A rotor, row by row in Fourier space

(a) A particle on a ring has H = p² + V on 2π-periodic functions, with p = −i d/dθ and V = −4 cos θ − (1/2) cos 2θ. Enclose its lowest energy E₀.
(b) As in (a), with H = (p − 1/2)² + V.

Bounds are rounded outwards (lower ones down, upper ones up). Gaps and percentages come from the rounded numbers as printed.

(a) On e^(inθ), H has the diagonal dₙ = n², with −2 at distance 1 and −1/4 at distance 2. For weights wₙ > 0, 2|ab| ≤ ta² + b²/t with t = wₘ/wₙ on each link shows that H ≥ E if (dₙ − E)wₙ ≥ Σ|Hₙₘ|wₘ, summed over m ≠ n, in every row. Start from w = 1 and raise the weights to the least integers that work.

For E = −13/4 the weights are 2, 5, 7, 5, 2 at n = −2, …, 2, and by symmetry half the rows suffice:
  n = 0: (13/4)·7 = 91/4 ≥ 2(5 + 5) + (1/4)(2 + 2) = 21
  n = 1: (17/4)·5 = 85/4 ≥ 2(7 + 2) + (1/4)(5 + 1) = 39/2
  n = 2: (29/4)·2 = 29/2 ≥ 2(5 + 1) + (1/4)(7 + 1) = 14
Further out w = 1, the left side is at least 49/4 and the right at most 15/2. So E₀ ≥ −13/4 = −3.25.

For E = −47/16 the weights are 2, 8, 21, 30, 21, 8, 2 at n = −3, …, 3, and by symmetry half the rows suffice:
  n = 0: (47/16)·30 = 705/8 ≥ 2(21 + 21) + (1/4)(8 + 8) = 88
  n = 1: (63/16)·21 = 1323/16 ≥ 2(30 + 8) + (1/4)(21 + 2) = 327/4
  n = 2: (111/16)·8 = 111/2 ≥ 2(21 + 2) + (1/4)(30 + 1) = 215/4
  n = 3: (191/16)·2 = 191/8 ≥ 2(8 + 1) + (1/4)(21 + 1) = 47/2
Further out w = 1, the left side is at least 303/16 and the right at most 33/4. So E₀ ≥ −47/16 > −2.938.

The amplitudes 1, 3, 8, 11, 8, 3, 1 from n = −3 give E₀ ≤ [9 + 36 + 64 + 64 + 36 + 9 − 4(3 + 24 + 88 + 88 + 24 + 3) − (1/2)(8 + 33 + 64 + 33 + 8)]/(1 + 9 + 64 + 121 + 64 + 9 + 1) = −775/269 < −2.881.

So −2.938 ≤ E₀ ≤ −2.881, a gap of 3.6% of the zero-point energy (1.60). Numerically (uncertified) E₀ ≈ −2.8960. On the same scale the lower bounds −3.250 and −2.938 miss it by 22% and 2.6%, and the upper by 0.94%.

(b) On e^(inθ), H has the diagonal dₙ = (n − 1/2)², with −2 at distance 1 and −1/4 at distance 2.

For E = −13/4 the weights are 3, 5, 5, 3 at n = −1, …, 2, and by symmetry half the rows suffice:
  n = 1: (7/2)·5 = 35/2 ≥ 2(5 + 3) + (1/4)(3 + 1) = 17
  n = 2: (11/2)·3 = 33/2 ≥ 2(5 + 1) + (1/4)(5 + 1) = 27/2
Further out w = 1, the left side is at least 19/2 and the right at most 19/2. So E₀ ≥ −13/4 = −3.25.

For E = −47/16 the weights are 3, 10, 20, 20, 10, 3 at n = −2, …, 3, and by symmetry half the rows suffice:
  n = 1: (51/16)·20 = 255/4 ≥ 2(20 + 10) + (1/4)(10 + 3) = 253/4
  n = 2: (83/16)·10 = 415/8 ≥ 2(20 + 3) + (1/4)(20 + 1) = 205/4
  n = 3: (147/16)·3 = 441/16 ≥ 2(10 + 1) + (1/4)(20 + 1) = 109/4
Further out w = 1, the left side is at least 243/16 and the right at most 43/4. So E₀ ≥ −47/16 > −2.938.

The amplitudes 1, 3, 6, 6, 3, 1 from n = −2 give E₀ ≤ [25/4 + 81/4 + 9 + 9 + 81/4 + 25/4 − 4(3 + 18 + 36 + 18 + 3) − (1/2)(6 + 18 + 18 + 6)]/(1 + 9 + 36 + 36 + 9 + 1) = −265/92 < −2.880.

So −2.938 ≤ E₀ ≤ −2.880, a gap of 3.6% of the zero-point energy (1.60). Numerically (uncertified) E₀ ≈ −2.8958. On the same scale the lower bounds −3.250 and −2.938 miss it by 22% and 2.6%, and the upper by 0.99%.